Which solvable potential comes closest to the tanh-regularized Coulomb potential?

In the continuum in three dimensions, H = −½∇² + V(r) in atomic units, with V(r) = −tanh(0.1r)/r. With n radial nodes, bound the levels (n = 0, ℓ = 1), (n = 1, ℓ = 0), (n = 0, ℓ = 2) and (n = 1, ℓ = 1) by pointwise comparison with solvable potentials. Errors, in brackets, are relative to the binding energy.

Bounds are rounded outwards (lower ones down, upper ones up). Errors and the gap come from the printed numbers.

Let U be V plus the centrifugal term. If U − W ≥ c everywhere, min–max puts each level above c plus W's level, and U − W ≤ c puts it below. Each c is proved in interval arithmetic, for rounded parameters. Only some of the forms tried are listed. On each side the last is the best, leaving aside any that barely improves on a simpler one. Errors are measured from the middle of the node count's interval.

For n = 0, ℓ = 1, U = −tanh(0.1r)/r + 1/r², and a validated node count gives −0.050908 < E < −0.050907.
- The Coulomb form, W = ½[s(s − 1)/r² − b/r], has the level ½[−b²/(2n + 2s)²]. With s = 2 and b = 0.762: W = 1/r² − 0.381/r and U − W ≥ −0.03818, tightest at r ≈ 11. Adding ½[−(0.762/4)²] ≈ −0.01815 gives E ≥ −0.0564 (11%).
- The Pöschl–Teller form, W = ½[α²s(s − 1)/sinh²(αr) − α²b(b + 1) sech²(αr)], has the level ½[−α²(b − s − 2n)²] if b > s + 2n. With α = 0.066, s = 1.97 and b = 4.98: W = 0.0041619402/sinh²(0.066r) − 0.0648617112 sech²(0.066r) and U − W ≥ −0.031336, tightest at r ≈ 7.3 and 15. Adding ½[−(0.066·3.01)²] ≈ −0.019733 gives E ≥ −0.05107 (0.32%).
- From below, the search found no gain from moving s away from 2 in the Coulomb form.
- Kratzer, with s = 3.84 and b = 2.48: W = 5.4528/r² − 1.24/r and U − W ≤ 0.00333, tightest at r ≈ 9.7 and 35. Adding ½[−(2.48/7.68)²] ≈ −0.05214 gives E ≤ −0.0488 (4.1%).
- Pöschl–Teller, with α = 0.047, s = 2 and b = 8.7: W = 0.002209/sinh²(0.047r) − 0.093208755 sech²(0.047r) and U − W ≤ 0.00011, tightest at r ≈ 12 and ∞. Adding ½[−(0.047·6.7)²] ≈ −0.04958 gives E ≤ −0.0494 (3.0%).
- The trigonometric Rosen–Morse form, W = ½[s(s − 1)α²/sin²(αr) − bα cot(αr)], has the level ½[−b²/(2n + 2s)² + α²(n + s)²] inside a wall at π/α. With α = 0.065, s = 2.85 and b = 1.16: W = 0.01113815625/sin²(0.065r) − 0.0377 cot(0.065r) and U − W ≤ −0.046539, tightest at r ≈ 7.1 and 16. Adding ½[0.18525² − (1.16/5.7)²] ≈ −0.003549 gives E ≤ −0.05008 (1.6%).
The gap is 1.9%. This is how far the two best curves lie from U:
r | 4.8 | 8 | 12 | 17 | 23
probability inside r | 2% | 15% | 49% | 84% | 98%
Pöschl–Teller, below | 0.00043 | 0.00002 | 0.00005 | 0.00005 | 0.00108
trigonometric Rosen–Morse, above | 0.00435 | 0.00011 | 0.00040 | 0.00003 | 0.00252

For n = 1, ℓ = 0, U = −tanh(0.1r)/r, and a validated node count gives −0.040583 < E < −0.040582.
- Coulomb, with s = 1 and b = 0.752: W = −0.376/r and U − W ≥ −0.03865, tightest at r ≈ 11. Adding ½[−(0.752/4)²] ≈ −0.01767 gives E ≥ −0.0564 (39%).
- Pöschl–Teller, with α = 0.063, s = 0.99 and b = 5.47: W = −0.00001964655/sinh²(0.063r) − 0.07023324105 sech²(0.063r) and U − W ≥ −0.028837, tightest at r ≈ 3.3 and 21. Adding ½[−(0.063·2.48)²] ≈ −0.012205 gives E ≥ −0.04105 (1.2%).
- Kratzer, with s = 3.39 and b = 2.37: W = 4.05105/r² − 1.185/r and U − W ≤ 0.00212, tightest at r ≈ 8.8 and 43. Adding ½[−(2.37/8.78)²] ≈ −0.03643 gives E ≤ −0.0343 (15%).
- Pöschl–Teller, with α = 0.042, s = 1 and b = 9.48: W = −0.0876270528 sech²(0.042r) and U − W ≤ 0, tightest at r ≈ 15 and ∞. Adding ½[−(0.042·6.48)²] ≈ −0.03704 gives E ≤ −0.0370 (8.8%).
- Trigonometric Rosen–Morse, with α = 0.068, s = 1.83 and b = 0.802: W = 0.0035116968/sin²(0.068r) − 0.027268 cot(0.068r) and U − W ≤ −0.04583, tightest at r ≈ 4.1 and 22. Adding ½[0.19244² − (0.802/5.66)²] ≈ 0.00848 gives E ≤ −0.0373 (8.1%).

For n = 0, ℓ = 2, U = −tanh(0.1r)/r + 3/r², and a validated node count gives −0.037222 < E < −0.037221.
- Coulomb, with s = 3 and b = 1.23: W = 3/r² − 0.615/r and U − W ≥ −0.01936, tightest at r ≈ 15. Adding ½[−(1.23/6)²] ≈ −0.02101 gives E ≥ −0.0404 (8.5%).
- Pöschl–Teller, with α = 0.058, s = 2.87 and b = 5.62: W = 0.0090271258/sinh²(0.058r) − 0.0625778008 sech²(0.058r) and U − W ≥ −0.024695, tightest at r ≈ 10 and 21. Adding ½[−(0.058·2.75)²] ≈ −0.012720 gives E ≥ −0.03742 (0.53%).
- Pöschl–Teller, with α = 0.041, s = 3 and b = 9.51: W = 0.005043/sinh²(0.041r) − 0.08400805905 sech²(0.041r) and U − W ≤ 0.00011, tightest at r ≈ 16 and ∞. Adding ½[−(0.041·6.51)²] ≈ −0.03562 gives E ≤ −0.0355 (4.6%).
- Kratzer, with s = 4.57 and b = 2.66: W = 8.15745/r² − 1.33/r and U − W ≤ 0.005549, tightest at r ≈ 12. Adding ½[−(2.66/9.14)²] ≈ −0.0423488 gives E ≤ −0.03679 (1.2%).
- Trigonometric Rosen–Morse, with α = 0.029, s = 4.22 and b = 2.13: W = 0.0057139222/sin²(0.029r) − 0.030885 cot(0.029r) and U − W ≤ −0.012535, tightest at r ≈ 10. Adding ½[0.12238² − (2.13/8.44)²] ≈ −0.024357 gives E ≤ −0.03689 (0.89%).

For n = 1, ℓ = 1, U = −tanh(0.1r)/r + 1/r², and a validated node count gives −0.031032 < E < −0.031031.
- Coulomb, with s = 2 and b = 1.23: W = 1/r² − 0.615/r and U − W ≥ −0.01936, tightest at r ≈ 15. Adding ½[−(1.23/6)²] ≈ −0.02101 gives E ≥ −0.0404 (30%).
- Pöschl–Teller, with α = 0.056, s = 1.92 and b = 6.15: W = 0.0027697152/sinh²(0.056r) − 0.06894888 sech²(0.056r) and U − W ≥ −0.023747, tightest at r ≈ 6.7 and 26. Adding ½[−(0.056·2.23)²] ≈ −0.007798 gives E ≥ −0.03155 (1.7%).
- Pöschl–Teller, with α = 0.036, s = 2 and b = 10.5: W = 0.001296/sinh²(0.036r) − 0.078246 sech²(0.036r) and U − W ≤ 0.0007, tightest at r ≈ 19. Adding ½[−(0.036·6.5)²] ≈ −0.02738 gives E ≤ −0.0266 (14%).
- Kratzer, with s = 3.83 and b = 2.47: W = 5.41945/r² − 1.235/r and U − W ≤ 0.00317, tightest at r ≈ 9.6 and 36. Adding ½[−(2.47/9.66)²] ≈ −0.03269 gives E ≤ −0.0295 (4.9%).
- Trigonometric Rosen–Morse, with α = 0.032, s = 3.22 and b = 1.74: W = 0.0036599808/sin²(0.032r) − 0.02784 cot(0.032r) and U − W ≤ −0.01788, tightest at r ≈ 7.2 and 27. Adding ½[0.13504² − (1.74/8.44)²] ≈ −0.01213 gives E ≤ −0.0300 (3.3%).

By these comparisons, the step from (n = 0, ℓ = 1) up to (n = 1, ℓ = 0) is between 0.0090 and 0.0138, which proves their order.